Frustrating spins 1 on a 7-site fragment of the face-centred cubic lattice

All 7 sites have spin s = 1. H = Σ J Sᵢ·Sⱼ over 13 bonds:
J = 1 on 1–5, 2–5, 3–5, 4–5, 5–6, 6–7
J = x on 1–2, 1–3, 2–4, 3–4, 3–6, 4–6, 5–7
As x rises from 0, bound the first point x* at which the ground state's total spin changes.

Bounds are rounded outwards (lower ones down, upper ones up), and the intercepts and slopes of the states' lines are rounded up. Percentages come from the printed bounds.

Write H = A + xB. For x ≤ 0, Lieb–Mattis applies to the sublattices {1,2,3,4,6} and {5,7}, of spins 5×1 = 5 and 2×1 = 2, so S = 3. Let E be the lowest energy with S = 3, and F that of the other 7 sectors. Certified diagonalization (<0.1 s) gives, at x = 0:
S | multiplets | energy ≥ | slope ⟨B⟩ ≤
0 | 36 | −4.646 | −3.801
1 | 91 | −5.602 | −1.456
2 | 105 | −6.577 | 1.947
3 | 84 | −7.560 | 6.382
4 | 49 | −6.745 | 5.567
5 | 21 | −5.066 | 5.351
6 | 6 | −0.052 | 6.261
The one sector left out has energy ≥ 5.999.

Split B into solvable pieces, with S(…) summing spins:
  0.5 S₁·S(2,3) ≥ −0.5×1×(2 + 1) = −1.5; likewise S₂·S(1,4)
  0.5 S(3,4,6)² ≥ 0
  0.5 S₁·S₃ ≥ −0.5×1×(1 + 1) = −1; likewise S₂·S₄
  S₅·S₇ ≥ −1×(1 + 1) = −2
Pairs in several pieces get their full J: 2×0.5 = 1 on 1–2, 1–3 (and pairs equivalent by symmetry). Subtract the squares' s(s+1) terms, 1.5×2 = 3. So B ≥ −2×1.5 − 2×1 − 2 − 3 = −10. By Weyl, F ≥ −6.745 − 10x while E's state at x = 0 gives E ≤ −7.559 + 6.382x, so x* ≥ 0.814/16.382 ≥ 0.0496.

E and F are concave, so they lie above their chords and below their states' lines ⟨A⟩ + x⟨B⟩. The spin holds while one of E's lines is under F's chords, and has changed once one of F's lines is under E's chords. A coarse scan first finds the spin changed at x = 0.5, so start there.
x = 0.5: E ≥ −5.489 with line −5.348 − 0.28x, and F ≥ −6.653 (S = 0) with line −4.449 − 4.405x.
  −7.559 + 6.382x minus F's chord is −0.814 at 0 and 2.285 at 0.5, so x* ≥ 0.5×0.814/3.099 ≥ 0.13.
  −4.449 − 4.405x minus E's chord is 3.111 at 0 and −1.1625 at 0.5, so x* ≤ 0.5×3.111/4.2735 ≤ 0.37.
x = 0.2: E ≥ −6.37 with line −7.417 + 5.245x, and F ≥ −6.234 (S = 2) with line −6.504 + 1.358x.
  [0, 0.2] is safe: at worst, at 0.2, −6.368 < −6.234.
  −7.417 + 5.245x minus F's chord is −0.134 at 0.2 and 1.8585 at 0.5, so x* ≥ 0.2 + 0.3×0.134/1.9925 ≥ 0.220.
  −6.504 + 1.358x minus E's chord is 0.1376 at 0.2 and −0.336 at 0.5, so x* ≤ 0.2 + 0.3×0.1376/0.4736 ≤ 0.288.
x = 0.32: E ≥ −5.845 with line −6.917 + 3.354x, and F ≥ −6.144 (S = 1) with line −5.466 − 2.115x.
  −7.417 + 5.245x minus F's chord is −0.134 at 0.2 and 0.4054 at 0.32, so x* ≥ 0.2 + 0.12×0.134/0.5394 ≥ 0.229.
  −6.504 + 1.358x minus E's chord is 0.1376 at 0.2 and −0.22444 at 0.32, so x* ≤ 0.2 + 0.12×0.1376/0.36204 ≤ 0.246.
x = 0.24: E ≥ −6.1693 with line −7.3035 + 4.7265x, and F ≥ −6.1839 (S = 2) with line −6.4494 + 1.1067x.
  −7.3035 + 4.7265x minus F's chord is −0.1242 at 0.2 and 0.01476 at 0.24, so x* ≥ 0.2 + 0.04×0.1242/0.13896 ≥ 0.2357.
  −6.4494 + 1.1067x minus E's chord is 0.14194 at 0.2 and −0.014492 at 0.24, so x* ≤ 0.2 + 0.04×0.14194/0.156432 ≤ 0.2363.

So 0.2357 ≤ x* ≤ 0.2363. The width is 0.25% of the lower end, and Weyl's bound reached 21% of that end. To first order in x, S = 2 would cross at (−6.577 + 7.56)/(6.382 − 1.947) ≈ 0.222. Classical spins start to cant near 0.217. Further diagonalization finds a ground state with S = 2 at x = 0.237; S = 0 at x = 0.5, 1, 1.5, 2, 3, 5 and 10.